Single positivity conditions for spinless fermions on a graph of five sites and eight bonds

The c are fermion operators, and n = c†c. There are N particles. Enclose the lowest eigenvalue E₀ of
  (a) H = 4n₁n₂ + 4n₁n₃ + 4n₂n₃ + 6n₂n₄ + 6n₂n₅ + 6n₃n₄ + 6n₃n₅ + 4n₄n₅ + (c†₁c₂ + c†₁c₃ + c†₂c₃ − c†₂c₄ − c†₂c₅ − c†₃c₄ − c†₃c₅ − c†₄c₅ + h.c.); N = 2
  (b) H = 8n₁n₂ + 8n₁n₃ + 2n₂n₃ + 2n₂n₄ + 2n₂n₅ + 2n₃n₄ + 2n₃n₅ + 8n₄n₅ − (c†₁c₂ + c†₁c₃ + c†₂c₃ + c†₂c₄ + c†₂c₅ + c†₃c₄ + c†₃c₅ + c†₄c₅ + h.c.); N = 3

Bounds are rounded outwards (lower ones down, upper ones up). Percentages come from the rounded numbers as printed.

(a) H is unchanged by complex conjugation and the site permutations (2 3) and (4 5). Average the ground state over the group that these generate, and write ≃ between operators that then have equal means. Then H ≃ 4c†₁c₂ + 2c†₂c₃ − 8c†₂c₄ − 2c†₄c₅ + 8n₁n₂ + 4n₂n₃ + 24n₂n₄ + 4n₄n₅. The aim is to write this as a constant plus positive multiples of operators P with ⟨P⟩ ≥ 0. Below, |A|² is A†A. The standard conditions D, Q and G are A†A for A made of cc, c†c† and c†c, while T1 and T2 are A†A + AA† for ccc and c†cc.

With inequalities on single sites and bonds, the operators are
  P₁ = 2 − Σn ≃ 2 − n₁ − 2n₂ − 2n₄ (mean 0)
  P₂ = n₁n₂ (D)
  P₃ = |n₁(1 − n₂) + c†₁c₂|² = n₁ + n₂ − 2n₁n₂ + (c†₁c₂ + h.c.) ≃ n₁ + n₂ + 2c†₁c₂ − 2n₁n₂
  P₄ = |2n₁(1 − n₂) + c†₁c₂|² = 4n₁ + n₂ − 5n₁n₂ + (2c†₁c₂ + h.c.) ≃ 4n₁ + n₂ + 4c†₁c₂ − 5n₁n₂
  P₅ = n₂n₃ (D)
  P₆ = (1 − n₂)(1 − n₃) = 1 − n₂ − n₃ + n₂n₃ ≃ 1 − 2n₂ + n₂n₃ (Q)
  P₇ = |n₂(1 − n₃) + c†₂c₃|² = n₂ + n₃ − 2n₂n₃ + (c†₂c₃ + h.c.) ≃ 2n₂ + 2c†₂c₃ − 2n₂n₃
  P₈ = n₂n₄ (D)
  P₉ = |n₂(1 − n₄) − c†₂c₄|² = n₂ + n₄ − 2n₂n₄ − (c†₂c₄ + h.c.) ≃ n₂ + n₄ − 2c†₂c₄ − 2n₂n₄
  P₁₀ = n₄n₅ (D)
  P₁₁ = |n₄(1 − n₅) − c†₄c₅|² = n₄ + n₅ − 2n₄n₅ − (c†₄c₅ + h.c.) ≃ 2n₄ − 2c†₄c₅ − 2n₄n₅
Then 4H ≃ 12P₁ + 50P₂ + 4P₃ + 2P₄ + 21P₅ + 3P₆ + 4P₇ + 128P₈ + 16P₉ + 24P₁₀ + 4P₁₁ − 27, so E₀ ≥ −27/4 = −6.75.

Allowing triangles and tetrahedra too, the new operators are
  P₁₂ = Σn − 2 ≃ −2 + n₁ + 2n₂ + 2n₄ (mean 0)
  P₁₃ = |2c†₁ − c†₂ − c†₃|² = 6 − 4n₁ − n₂ − n₃ + (2c†₁c₂ + 2c†₁c₃ − c†₂c₃ + h.c.) ≃ 6 − 4n₁ − 2n₂ + 8c†₁c₂ − 2c†₂c₃
  P₁₄ = |c₂ + c₃ − c₄|² = n₂ + n₃ + n₄ + (c†₂c₃ − c†₂c₄ − c†₃c₄ + h.c.) ≃ 2n₂ + n₄ + 2c†₂c₃ − 4c†₂c₄
  P₁₅ = |c₂ − c₃ + c₄ − c₅|² = n₂ + n₃ + n₄ + n₅ − (c†₂c₃ − c†₂c₄ + c†₂c₅ + c†₃c₄ − c†₃c₅ + c†₄c₅ + h.c.) ≃ 2n₂ + 2n₄ − 2c†₂c₃ − 2c†₄c₅
  P₁₆ = (n₂ + n₃ + n₄ + n₅ − 1)(n₂ + n₃ + n₄ + n₅ − 2) = 2 − 2n₂ − 2n₃ − 2n₄ − 2n₅ + 2n₂n₃ + 2n₂n₄ + 2n₂n₅ + 2n₃n₄ + 2n₃n₅ + 2n₄n₅ ≃ 2 − 4n₂ − 4n₄ + 2n₂n₃ + 8n₂n₄ + 2n₄n₅ (consecutive integers)
Then 2H ≃ 16P₂ + 16P₈ + 2P₁₀ + P₁₁ + 4P₁₂ + P₁₃ + 4P₁₄ + P₁₅ + 4P₁₆ − 6, so E₀ ≥ −3.

For an upper bound, take the state (unnormalized; a ket lists its sites' occupations, and its own creation operators stand in the order of those sites):
  2|11000⟩ + 2|10100⟩ + 7|10010⟩ + 7|10001⟩ − |01010⟩ − |01001⟩ − |00110⟩ − |00101⟩ on sites 1, 2, 3, 4 and 5, with ⟨c†₁c₂⟩ = ⟨c†₁c₃⟩ = −7/55, ⟨c†₂c₃⟩ = 3/55, ⟨c†₂c₄⟩ = ⟨c†₂c₅⟩ = ⟨c†₃c₄⟩ = ⟨c†₃c₅⟩ = 7/55, ⟨c†₄c₅⟩ = 51/110, ⟨n₁n₂⟩ = ⟨n₁n₃⟩ = 2/55, ⟨n₂n₃⟩ = ⟨n₄n₅⟩ = 0, ⟨n₂n₄⟩ = ⟨n₂n₅⟩ = ⟨n₃n₄⟩ = ⟨n₃n₅⟩ = 1/110
This gives 4·(−7/55) + 2·(3/55) − 8·(7/55) − 2·(51/110) = −129/55 from the hopping and 8·(2/55) + 24·(1/110) = 28/55 from the interaction. So ⟨H⟩ = −101/55 ≤ −1.8363.

Hence −3 ≤ E₀ ≤ −1.8363, a gap of 50% of the energy that the trial state gains by hopping (2.345). Numerically (uncertified) E₀ ≈ −1.8399, so the lower bound has over 99% of the slack.

(b) Average as before. Then H ≃ −4c†₁c₂ − 2c†₂c₃ − 8c†₂c₄ − 2c†₄c₅ + 16n₁n₂ + 2n₂n₃ + 8n₂n₄ + 8n₄n₅.

With inequalities on single sites and bonds, the operators are
  P₁ = Σn − 3 ≃ −3 + n₁ + 2n₂ + 2n₄ (mean 0)
  P₂ = n₁n₂ (D)
  P₃ = (1 − n₁)(1 − n₂) = 1 − n₁ − n₂ + n₁n₂ (Q)
  P₄ = |n₁(1 − n₂) − c†₁c₂|² = n₁ + n₂ − 2n₁n₂ − (c†₁c₂ + h.c.) ≃ n₁ + n₂ − 2c†₁c₂ − 2n₁n₂
  P₅ = n₂n₃ (D)
  P₆ = (1 − n₂)(1 − n₃) = 1 − n₂ − n₃ + n₂n₃ ≃ 1 − 2n₂ + n₂n₃ (Q)
  P₇ = |n₂(1 − n₃) − c†₂c₃|² = n₂ + n₃ − 2n₂n₃ − (c†₂c₃ + h.c.) ≃ 2n₂ − 2c†₂c₃ − 2n₂n₃
  P₈ = (1 − n₂)(1 − n₄) = 1 − n₂ − n₄ + n₂n₄ (Q)
  P₉ = |n₂(1 − n₄) − c†₂c₄|² = n₂ + n₄ − 2n₂n₄ − (c†₂c₄ + h.c.) ≃ n₂ + n₄ − 2c†₂c₄ − 2n₂n₄
  P₁₀ = (1 − n₄)(1 − n₅) = 1 − n₄ − n₅ + n₄n₅ ≃ 1 − 2n₄ + n₄n₅ (Q)
  P₁₁ = |n₄(1 − n₅) − c†₄c₅|² = n₄ + n₅ − 2n₄n₅ − (c†₄c₅ + h.c.) ≃ 2n₄ − 2c†₄c₅ − 2n₄n₅
Then 2H ≃ 30P₁ + 6P₂ + 34P₃ + 4P₄ + 3P₅ + 5P₆ + 2P₇ + 32P₈ + 8P₉ + 20P₁₀ + 2P₁₁ − 1, so E₀ ≥ −1/2 = −0.5.

Allowing triangles and tetrahedra too, the new operators are
  P₁₂ = |c†₁ + c†₂ + c†₃|² = 3 − n₁ − n₂ − n₃ − (c†₁c₂ + c†₁c₃ + c†₂c₃ + h.c.) ≃ 3 − n₁ − 2n₂ − 4c†₁c₂ − 2c†₂c₃
  P₁₃ = |2c₁ − c₂ − c₃|² = 4n₁ + n₂ + n₃ − (2c†₁c₂ + 2c†₁c₃ − c†₂c₃ + h.c.) ≃ 4n₁ + 2n₂ − 8c†₁c₂ + 2c†₂c₃
  P₁₄ = n₁n₂n₃ + (1 − n₁)(1 − n₂)(1 − n₃) = 1 − n₁ − n₂ − n₃ + n₁n₂ + n₁n₃ + n₂n₃ ≃ 1 − n₁ − 2n₂ + 2n₁n₂ + n₂n₃ (T1)
  P₁₅ = |c†₂ + c†₃ + c†₄ + c†₅|² = 4 − n₂ − n₃ − n₄ − n₅ − (c†₂c₃ + c†₂c₄ + c†₂c₅ + c†₃c₄ + c†₃c₅ + c†₄c₅ + h.c.) ≃ 4 − 2n₂ − 2n₄ − 2c†₂c₃ − 8c†₂c₄ − 2c†₄c₅
  P₁₆ = n₂n₄n₅ + (1 − n₂)(1 − n₄)(1 − n₅) = 1 − n₂ − n₄ − n₅ + n₂n₄ + n₂n₅ + n₄n₅ ≃ 1 − n₂ − 2n₄ + 2n₂n₄ + n₄n₅ (T1)
Then 3H ≃ 27P₁ + 12P₂ + 24P₃ + 12P₁₀ + P₁₂ + P₁₃ + 6P₁₄ + 3P₁₅ + 12P₁₆ + 12, so E₀ ≥ 4.

Allowing sums of pairs on triangles too, the new operators are
  P₁₇ = |2c†₁c†₂ + 2c†₁c†₃ + c†₂c†₃|² = 9 − 8n₁ − 5n₂ − 5n₃ + 4n₁n₂ + 4n₁n₃ + n₂n₃ − (2c†₁c₂ − 2c†₁c₃ + 4c†₂c₃ − 4n₁c†₂c₃ + 2n₂c†₁c₃ − 2n₃c†₁c₂ + h.c.) ≃ 9 − 8n₁ − 10n₂ − 8c†₂c₃ + 8n₁n₂ + n₂n₃ + 8n₁c†₂c₃ (Q)
  P₁₈ = |2c₂c₁ − 2c₃c₁ + c₃c₂|² = 4n₁n₂ + 4n₁n₃ + n₂n₃ − (4n₁c†₂c₃ + 2n₂c†₁c₃ + 2n₃c†₁c₂ + h.c.) ≃ 8n₁n₂ + n₂n₃ − 8n₁c†₂c₃ − 8n₂c†₁c₃ (D)
  P₁₉ = |2c†₁c†₂ − 2c†₁c†₃ − c†₂c†₃|² = 9 − 8n₁ − 5n₂ − 5n₃ + 4n₁n₂ + 4n₁n₃ + n₂n₃ − (2c†₁c₂ + 2c†₁c₃ − 4c†₂c₃ + 4n₁c†₂c₃ − 2n₂c†₁c₃ − 2n₃c†₁c₂ + h.c.) ≃ 9 − 8n₁ − 10n₂ − 8c†₁c₂ + 8c†₂c₃ + 8n₁n₂ + n₂n₃ − 8n₁c†₂c₃ + 8n₂c†₁c₃ (Q)
Then 10H ≃ 90P₁ + 30P₂ + 66P₃ + 40P₁₀ + 4P₁₃ + 16P₁₄ + 10P₁₅ + 40P₁₆ + 2P₁₇ + P₁₈ + P₁₉ + 41, so E₀ ≥ 41/10 = 4.1.

For an upper bound, take the product:
  |110⟩ − |101⟩ − 5|011⟩ on sites 1, 2 and 3, with ⟨c†₁c₂⟩ = ⟨c†₁c₃⟩ = 5/27, ⟨c†₂c₃⟩ = −1/27, ⟨n₁n₂⟩ = ⟨n₁n₃⟩ = 1/27, ⟨n₂n₃⟩ = 25/27, ⟨n₂⟩ = ⟨n₃⟩ = 26/27
  |10⟩ + |01⟩ on sites 4 and 5, with ⟨c†₄c₅⟩ = ⟨n₄⟩ = ⟨n₅⟩ = 1/2, ⟨n₄n₅⟩ = 0
The blocks are created one after another. Between two of them, hopping has mean 0, and densities are independent. This gives −4·(5/27) − 2·(−1/27) − 2·(1/2) = −5/3 from the hopping and 16·(1/27) + 2·(25/27) + 8·(26/27)·(1/2) = 170/27 from the interaction. So ⟨H⟩ = 125/27 ≤ 4.6297.

Hence 4.1 ≤ E₀ ≤ 4.6297, a gap of 32% of the energy that the trial state gains by hopping (1.667). Numerically E₀ ≈ 4.6074, so the lower bound has 96% of the slack.